Four protons and five neutrons in the 0d5/2 shell with a Gaussian force: bounds on the lowest T = 1/2 level

Four protons and five neutrons occupy one j = 5/2 orbit, a finite basis of 12 states, as in the simplest model of ²⁵Mg on a ¹⁶O core. In MeV,
H = −2 n₀ − 0.83 n₁ − 0.36 n₂ − 0.98 n₃ − 0.04 n₄ − 2.29 n₅,
where n_J counts the pairs of angular momentum J = 0, …, 5 (isospin 1 for even J, 0 for odd). The pair energies come, scaled and rounded, from an attraction ∝ exp(−r²/μ²) in even partial waves, and a repulsion half as strong in odd ones, with μ = 1 in units of the oscillator length. Bound E, the lowest of the nine levels with isospin T = 1/2 and any total spin I.

After allowing for any numerical error, bounds are rounded outwards (lower ones down, upper ones up), and the certificate's collected terms down. Gaps and percentages come from the printed numbers.

⟨H⟩ depends only on the mean n_J ≥ 0, so minimizing it under any conditions that every state obeys bounds E from below. There are 9·8/2 = 36 pairs, so E ≥ 36·(−2.29) = −82.44. Written as a sum over pairs, T² fixes Y = n₀ + n₂ + n₄ at T(T + 1)/2 + 3·9·7/8 = 24. These sum rules give −75.48, at n₀ = 24 and n₅ = 12.

The square of the rank-k multipole operator (k = 1, …, 5) can't be negative. Recoupled into pairs, it is G_k = 9 + 2 Σ R_k(J) n_J ≥ 0, with R_k(J) = −6(−1)^J{5/2 5/2 J; 5/2 5/2 k} (a 6j symbol). The isovector one (k ≥ 1) is G′_k = 27 + 2 (Σ_(J even) − 3 Σ_(J odd)) R_k(J) n_J ≥ 0. The three holes form pairs too. In a channel of w = 2J + 1 (singlet) or 3(2J + 1) (triplet) states, reordering the operators counts h_J = n_J + w(1 − 2·9/12) ≥ 0 of them, so n₀ ≥ 3/2, n₁ ≥ 3/2, n₂ ≥ 15/2, n₃ ≥ 7/2, n₄ ≥ 27/2 and n₅ ≥ 11/2. The SO(5) quasi-spin Casimir gives n₀ = [(9 − v)(9 − v)/4 + t(t + 1) − 3/4]/6 at seniority v and reduced isospin t. State counting allows (v, t) = (1, 1/2) and (3, 1/2), with n₀ = 8/3 and 3/2, so n₀ ≤ 8/3.

Of these 17 inequalities the minimum violates eleven. Each step imposes the violated one that raises the bound most. Only the closest runners-up are named, and bounds come from the unrounded minima.
1. G₅ = 9 − (462 n₀ − 330 n₁ + 165 n₂ − 55 n₃ + 11 n₄ − n₅)/231 is −38.9 there. Imposing G₅ ≥ 0 gives E ≥ −36.38, at n₀ ≈ 4.05, n₄ ≈ 19.95 and n₅ = 12. In its place, n₀ ≤ 8/3 would give −40.50, n₄ ≥ 27/2 would give −49.02 and G′₅ (which was −21) would give −54.25.
2. Imposing n₃ ≥ 7/2 gives E ≥ −32.62, at n₀ ≈ 4.47, n₃ = 7/2, n₄ ≈ 19.53 and n₅ = 17/2. In its place, n₂ ≥ 15/2 would give −33.77, G₃ (which was −14) would give −34.02 and G′₂ (which was −11) would give −34.68.
3. Imposing n₂ ≥ 15/2 gives E ≥ −30.00, at n₀ = 21/11, n₂ = 15/2, n₃ = 7/2, n₄ = 321/22 and n₅ = 17/2. In its place, G₃ (which was −13) would give −30.47.
4. G′₁ = 27 − (70 n₀ − 186 n₁ + 46 n₂ − 66 n₃ − 10 n₄ + 150 n₅)/35 is −12.3 there. Imposing G′₁ ≥ 0 gives E ≥ −29.95, at n₀ ≈ 3.04, n₁ ≈ 1.55, n₂ = 15/2, n₃ = 7/2, n₄ ≈ 13.46 and n₅ ≈ 6.95. In its place, n₁ ≥ 3/2 would give −29.96.
5. Imposing n₀ ≤ 8/3 gives E ≥ −29.46, at n₀ = 8/3, n₁ ≈ 1.70126, n₂ ≈ 8.91590, n₃ = 7/2, n₄ ≈ 12.41744 and n₅ ≈ 6.79874. In its place, n₄ ≥ 27/2 would give −29.88.
6. Imposing n₄ ≥ 27/2 gives E ≥ −29.37, at n₀ = 8/3, n₁ = 73/48, n₂ = 47/6, n₃ = 7/2, n₄ = 27/2 and n₅ = 335/48. In its place, G₁ (which was −0.0047) would give −29.46.
Now all 17 hold, and G₅ and n₂ ≥ 15/2 are no longer tight. For a certificate, subtract the conditions with rounded multipliers, collect terms, and give all 36 pairs the lowest coefficient:
H ≥ H − 0.3714 h₃ − 0.1521 G′₁ − 1.536 (8/3 − n₀) − 0.07667 h₄ − 1.478 (Y − 24)
≥ 29.6042 − 1.6378 n₀ − 1.6384 n₁ − 1.6381 n₂ − 1.6383 n₃ − 1.6382 n₄ − 1.6382 n₅
≥ 29.6042 − 36·1.6384 ≥ −29.38. The unrounded certificate, which isn't printed, proves the stronger −29.37.
Leaving out one group at a time, the linear program falls to −30.04 without the hole pairs, to −29.88 without seniority and to −29.40 without the G′_k, and can spare the even-rank G_k or the odd-rank G_k.

Trial states in this sector bound E from above. The one of seniority 1, with n_J ≈ 2.67, 1.71, 7.62, 4.00, 13.71, 6.29, gives E ≤ −28.36. The best T = 1/2 vector in 12 determinants (10 ms), with n_J ≈ 2.62, 1.83, 7.79, 3.74, 13.59, 6.43, gives E ≤ −28.49. The best vector's excess of 0.89 MeV over −29.38 comes from the certificate's terms (multiplier times value in the unrounded state), led by 0.1521·4.64 for G′₁ (79%), 0.3714·0.243 for h₃ (10%) and 1.536·0.0492 for (8/3 − n₀) (8%).

For O of the form a†a†a† (T1) or a†a†a (T2), the three-body terms of O†O + OO† ≥ 0 cancel, which leaves 25 matrix conditions on the n_J, of size ≤ 6. Step 6 violates four, above all T2 at rank 5/2 and isospin 1/2. With all 25, a minimum (uncertified) has n_J ≈ 2.67, 1.74, 7.83, 3.50, 13.50, 6.76.
conditions | E ≥ | gap | time
sum rules | −75.48 | 2238% | <1 ms
linear program | −29.37 | 42% | <1 ms
+ T1 | −29.37 | 42% | 10 ms
+ T2 | −29.05 | 27% | 30 ms
Gaps to the upper bound are shares of the 2.10 MeV of binding below −26.39, the mean energy of all T = 1/2 states. So −29.05 ≤ E ≤ −28.49 MeV, with the lower bound from the T2 row, whose own certificate isn't printed.

At fixed I, Σ J(J + 1) n_J is fixed too, and each spin gets its own two lower bounds and upper bound.
I | levels | linear program | + T1, T2 | E ≤
1/2 | 1 | −26.08 | −26.08 | −25.51
3/2 | 1 | −26.24 | −26.24 | −24.99
5/2 | 2 | −28.78 | −28.78 | −28.49
7/2 | 2 | −26.86 | −26.86 | −26.74
9/2 | 1 | −27.33 | −27.26 | −26.83
11/2 | 1 | −27.31 | −27.22 | −26.05
13/2 | 1 | −27.01 | −27.01 | −27.00
The lowest T = 1/2 level lies at or below −28.49. Run on all 7 possible spins, the linear program proves that it has I = 5/2, the least bound among the rest being −27.33 at I = 9/2. The least of all the spins' bounds, at I = 5/2, sharpens the result to E ≥ −28.78 MeV.